Umbrella motion of thioformaldehyde

Let x measure the pyramidal distortion at C in thioformaldehyde (SMILES C=S), as mass-weighted distance from planarity along a relaxed path, in units of 0.49 √u Å. In cm⁻¹, on the whole line,

H = −70.2 d²/dx² + V, V = 3608x² − 92x⁴ + 6x⁶.

V was fitted to CCSD(T)/def2-TZVPP energies for |x| ≤ 1.3 (rms error 0.7 cm⁻¹); the rounded numbers define H. Bound the lowest even and odd levels, E₀ and E₁, and their difference δ. All claims are about this model, not about experiment.

Bounds, including derived ones and any figure marked "at most", are rounded outwards (lower ones down, upper ones up). Widths, ratios and the percentage come from the printed numbers.

V has a single minimum, at x = 0, with harmonic quantum 1007. A tangent to V as a function of x² is an oscillator that lies under it:

V ≈ −0.24 + 3255.36x² + (0.004 + 6x²)(x² − 7.667)².

Dropping the last term gives E₀ ≥ 477.8, from −0.24 + √(70.2·3255.36). That falls short of the best upper bound below by 4.8% of the zero-point energy, 502.0. The tangent at x² = 7.67 gives E₁ ≥ 1431.8, from −2.35 + 3√(70.2·3255.64).

Bazley and Fox keep part of what was dropped: R² ≥ RPR for any projector P. For that take

V = −4840 + 3762x² + (40 + 6x²)(x² − 11)².

Its oscillator has states |n⟩ at −4840 + 513.899(2n + 1), and R = x² − 11 has ⟨n|R|n⟩ = 0.06830(2n + 1) − 11 and ⟨n + 2|R|n⟩ = 0.06830√((n + 1)(n + 2)). The rest of V is 40R² + 6(xR)². With P on the first N states of a given parity (in the last square, on x times those), only finitely many levels move. For N = 1, R|0⟩ = −10.93|0⟩ + 0.09659|2⟩ and xR|1⟩ = −2.821|0⟩ − 3.914|2⟩ + 0.08745|4⟩, so the even block is

[501.7, 24.0, −1.5; 24.0, −2178.2, −2.1; −1.5, −2.1, −214.9],

with lowest eigenvalue at least −2179; the first unmoved even level is 1841. The smaller of the two bounds E₀, and is still below the tangent bound. Upper ends in the table are Ritz values in the same N + 2 states.

N | E₀ | E₁ | δ | width/final δ | time
1 | [−2179, 502] | [−1155, 1504] | [−1657, 3683] | 5.3 | 10 ms
2 | [−44, 502] | [976, 1504] | [474, 1548] | 1.1 | 7 ms
3 | [501.9510934, 501.9510950] | [1503.2536667, 1503.2536748] | [1001.3025, 1001.3026] | 1.0×10⁻⁷ | 8 ms
4 | [501.951094990, 501.951094993] | [1503.25367471, 1503.25367473] | [1001.3025, 1001.3026] | 1.0×10⁻⁷ | 10 ms

The two brackets separate at N = 2. At N = 2 the lower bound on E₀ is off by at most 550 and the upper one by at most 0.049. The last row also gives E₂ in [2499.4470, 2499.4471] and E₃ in [3490.7169, 3490.7170]. So the fundamental of thioformaldehyde is 0.9943 times the harmonic one, and the next spacing, in [996.19332, 996.19343], is provably smaller than δ.

With the same V and other masses, and R chosen afresh for each:

change | kinetic coefficient | N | E₀ | δ | lower end/1001.3025
D for H throughout | 43.4 | 4 | [394.892, 394.893] | [788.16, 788.17] | 0.787
T for H throughout | 34.4 | 5 | [351.649, 351.650] | [702.01, 702.02] | 0.701

Gaps and ratios use the printed bounds unless stated. Intermediate decimals and uncertified values are each rounded from full precision. The final bounds are the row N = 4, and the worked block is the row N = 1.